The scattering parameter of the finite-range potential (1 − r³)² in two dimensions, |m| = 1, bounded by its Born series

In the continuum in two dimensions, H = −∇² + g v(r) (ħ = 1, mass ½), with v(r) = (1 − r³)² for r < 1 and v = 0 beyond. At zero energy and |m| = 1 the radial function R approaches r − a/r. How tightly do N Born terms confine a at g = −8.2 and g = 20, and what changes with |m| = 2?

Bounds are rounded outwards (lower ones down, upper ones up), as is the limit on the eigenvalues x, but coefficients in formulas go to the nearest. Percentages, except shares of μ, come from the printed numbers.

Expand R/r = Σ(−g)ⁿfₙ from the free solution f₀ = 1. Later orders are bounded and solve −fₙ₊₁″ − 3fₙ₊₁′/r = v fₙ with fₙ₊₁′(1) = −2fₙ₊₁(1). Then a = m₀g − m₁g² + m₂g³ − …, with mₙ = fₙ₊₁(1).

v f₀ = 1 − 2r³ + r⁶
f₁ = 9/80 − r²/8 + 2r⁵/35 − r⁸/80
m₀ = 9/280 ≈ 0.03214286
v f₁ = 9/80 − r²/8 − 9r³/40 + 43r⁵/140 + 9r⁶/80 − 141r⁸/560 + 23r¹¹/280 − r¹⁴/80
f₂ = 74601/8153600 − 9r²/640 + r⁴/192 + 9r⁵/1400 − 43r⁷/8820 − 9r⁸/6400 + 47r¹⁰/22400 − 23r¹³/54600 + r¹⁶/23040
m₁ = 109/50400 ≈ 0.002162698
m₂ ≈ 0.0001553882, m₃ ≈ 0.00001129209, m₄ ≈ 8.224789×10⁻⁷, m₅ ≈ 5.993577×10⁻⁸

These are moments of a positive measure μ on the eigenvalues x of the Birman–Schwinger kernel K = √v (−∇²)⁻¹ √v, and a = ∫ g dμ/(1 + gx). Here Tr K = 9/80 = 0.1125 and Tr K² = 5751/1019200 ≈ 0.0056427, which exceeds each x², so 0 < x < 1/13.3. For g > −13.3, Jensen's inequality for dμ shows that (9g/280)/(1 + 109g/1620) is below a for repulsion and above it for attraction. For x dμ it gives a ≤ 9g/280 − (109g²/50400)/(1 + 0.0718492g). For (1 − 13.3x)dμ, whose mean is (m₁ − 13.3m₂)/(m₀ − 13.3m₁) ≈ 0.0284216, it gives a ≥ 0.00543249g/(1 + 0.0284216g) + 0.0267104g/(1 + 10g/133). With m₀m₂ − m₁² ≈ 3.1736×10⁻⁷, m₀m₃ − m₁m₂ ≈ 2.6902×10⁻⁸ and m₁m₃ − m₂² ≈ 2.7591×10⁻¹⁰, the two-point Gauss rule sharpens the first formula to (9g/280 + 0.000562068g²)/(1 + 0.0847705g + 0.000869396g²). Decimals are shown rounded, while these formulas, the Born sums and the bounds use unrounded ones. The tables use such rules for N moments, fixing nodes at the ends of the range as needed (Radau, Lobatto), and gaps are relative to a as found by direct integration.

At g = −8.2 the sector has no bound state, since 8.2 < 13.3:
N | Born sum | lower | upper | gap
1 | −0.2636 | −0.688 | −0.263 | 68%
2 | −0.4090 | −0.643 | −0.587 | 9.0%
3 | −0.4947 | −0.6293 | −0.6175 | 1.9%
4 | −0.5457 | −0.6242 | −0.62139 | 0.45%
5 | −0.5762 | −0.62164 | −0.6214926 | 0.024%
6 | −0.5944 | −0.6215036 | −0.621497036 | 0.0011%
Direct integration (uncertified) gives −0.621497101, so the four-term sum misses by 12% and the Gauss rule by 0.017%.

At g = 20 the series diverges, its radius being below m₀/m₁ ≈ 14.86:
N | Born sum | lower | upper | gap
1 | 0.6429 | 0.256 | 0.643 | 136%
2 | −0.2222 | 0.274 | 0.298 | 8.4%
3 | 1.021 | 0.2826 | 0.2879 | 1.9%
4 | −0.7859 | 0.28512 | 0.2863 | 0.41%
5 | 1.846 | 0.285172 | 0.2852368 | 0.023%
6 | −1.990 | 0.28522672 | 0.2852324 | 0.0020%
Direct integration (uncertified) gives 0.28522701, so the upper bound has 91% of the slack at N = 4.

With |m| = 2, R approaches r² − a/r², R/r² = Σ(−g)ⁿfₙ, f₀ = 1 and −fₙ₊₁″ − 5fₙ₊₁′/r = v fₙ with fₙ₊₁′(1) = −4fₙ₊₁(1):
v f₀ = 1 − 2r³ + r⁶
f₁ = 9/160 − r²/12 + 2r⁵/45 − r⁸/96
m₀ = 1/144 ≈ 0.006944444
v f₁ = 9/160 − r²/12 − 9r³/80 + 19r⁵/90 + 9r⁶/160 − 263r⁸/1440 + 47r¹¹/720 − r¹⁴/96
f₂ = 9421/4659200 − 3r²/640 + r⁴/384 + r⁵/400 − 19r⁷/6930 − 3r⁸/5120 + 263r¹⁰/201600 − 47r¹³/159120 + r¹⁶/30720
m₁ = 1/6545 ≈ 0.0001527884
m₂ ≈ 3.935728×10⁻⁶, m₃ ≈ 1.055752×10⁻⁷
Now Tr K = 9/160 = 0.05625 and Tr K² = 41/46592 ≈ 0.00087998, so 0 < x < 1/33. For g > −33, 0.00315699g/(1 + 0.0120422g) + 0.00378745g/(1 + g/33) ≤ a ≤ g/144 − (g²/6545)/(1 + 0.0257593g). At g = −8.2 that is −0.070050 ≤ a ≤ −0.069969, around the integrated −0.07000223, a gap of 0.12% instead of 1.9%. The Gauss rule (g/144 + 0.0000768167g²)/(1 + 0.0330631g + 0.000160695g²) gives a ≤ −0.07000158. Numerically, the largest x is 1/36.59 instead of 1/13.72, and its share of μ 74% instead of 91%.